The saturation field of the spin-½ Heisenberg J₁–J₂ chain with four-spin exchange

Each site n ∈ ℤ has a spin Sₙ of length ½ (ħ = 1), and

H = H₀ − h Sᶻ_total, with H₀ = Σₙ [Sₙ·Sₙ₊₁ + Sₙ·Sₙ₊₂ − 4 (Sₙ·Sₙ₊₁)(Sₙ₊₂·Sₙ₊₃)].

Bracket h_sat, the least h at which the polarized state is a ground state.

Bounds, and their ratios to the one-magnon threshold h₁, are rounded outwards (lower ones down, upper ones up). Those ratios and the excesses come from the printed numbers.

The polarized state has ⟨H₀⟩ = 2 × 1/4 − 4 × 1/16 = 0.25 per site. A magnon (one spin lowered by a step) of momentum k costs h + T(k), with T(k) = −cos k + cos 2k.

With u = cos k, h + T = h + 2u² − u − 1. This is h at k = 0 and h + 2 at k = π. Over all k, the largest root in h occurs at cos k = 1/4. Below it a magnon lowers the energy, so h_sat ≥ h₁ = 1.125, where h + T = 2(u − 0.25)².

N magnons that change H₀ by E prove h_sat ≥ −E/N. On Bloch sums of the magnon pairs S₁S₂, S₁S₄, S₁S₆ and S₁S₈ with momentum π, H₀ changes by [[−3, 2, 0, 0], [2, −1, 1, 0], [0, 1, 0, 1], [0, 0, 1, 0]], with lowest level at most −4.3066, so h_sat ≥ 2.1533, above h₁. Each row below limits the span from the first magnon to the last, in sites, which cramps the larger N.

N | greatest span | states | momentum | mean span | h_sat ≥ | above h₁?
2 | 48 | 48 | π | 1.7 | 2.1534 | yes
3 | 24 | 276 | 0.74π | 4.1 | 2.4910 | yes
4 | 16 | 560 | 0 | 6.2 | 2.7660 | yes
5 | 12 | 495 | π | 8.3 | 2.9177 | yes
6 | 12 | 792 | 0 | 10.2 | 3.0180 | yes

The six magnons favour S₁S₃S₅S₇S₉S₁₁ (5.0%), S₁S₃S₅S₇S₁₀S₁₂ (2.4%) and S₁S₃S₆S₈S₁₀S₁₂ (2.4%), with the rest spread over other configurations. A matrix-product state of bond dimension 16 has ⟨H₀⟩ ≤ −1.47250 and ⟨Sᶻ⟩ ≥ 0.01934 per site, which gives h_sat ≥ (0.25 + 1.47250)/(0.5 − 0.01934) ≥ 3.5836.

From above, H is the sum of the translates of

K = (1/3) (S₁·S₂ + S₂·S₃ + S₃·S₄) + (1/2) (S₁·S₃ + S₂·S₄) − 4 (S₁·S₂)(S₃·S₄) − h[(1/4) (Sᶻ₁ + Sᶻ₂ + Sᶻ₃ + Sᶻ₄)],

whose polarized state lies below all its states with 1, 2, 3 and 4 magnons beyond h ≈ 2.760, 6.082, 0.920 and 0.000, so h_sat ≤ 6.082. Longer runs of sites, and added terms that cancel between translates, give these upper bounds:

cluster | equal shares | best terms added | excess over 3.5836 | time
S₁…S₄ | 6.082 | 4.504 | 26% | 0.05 s
S₁…S₅ | 4.886 | 3.977 | 11% | 0.08 s
S₁…S₆ | 4.506 | 3.910 | 9.1% | 0.09 s
S₁…S₇ | 4.375 | 3.708 | 3.5% | 0.3 s
S₁…S₈ | 4.142 | 3.696 | 3.1% | 2 s

So 3.5836 ≤ h_sat ≤ 3.696, which is 3.1 to 3.3 times h₁. The lower bound comes from the matrix-product state, and the upper from the row S₁…S₈, by separate certificates that are not printed.

With coupling g on (Sₙ·Sₙ₊₁)(Sₙ₊₂·Sₙ₊₃), and 2, 3 and 4 magnons kept within spans of only 32, 16 and 10 sites, which can understate or hide their binding:

g | h₁ | reached at | from 2 to 4 magnons | best upper bound on S₁…S₇
−1 | 2.53125 | cos k = −1/8 | 2.5563 (N = 2) | 2.6374
−2 | 2 | cos k = 0 | 2.4152 (N = 4) | 2.7417
−6 | 0.5 | cos k = 1/2 | 3.1641 (N = 4) | 4.6962
−8 | 0.125 | cos k = 3/4 | 3.5727 (N = 4) | 5.6904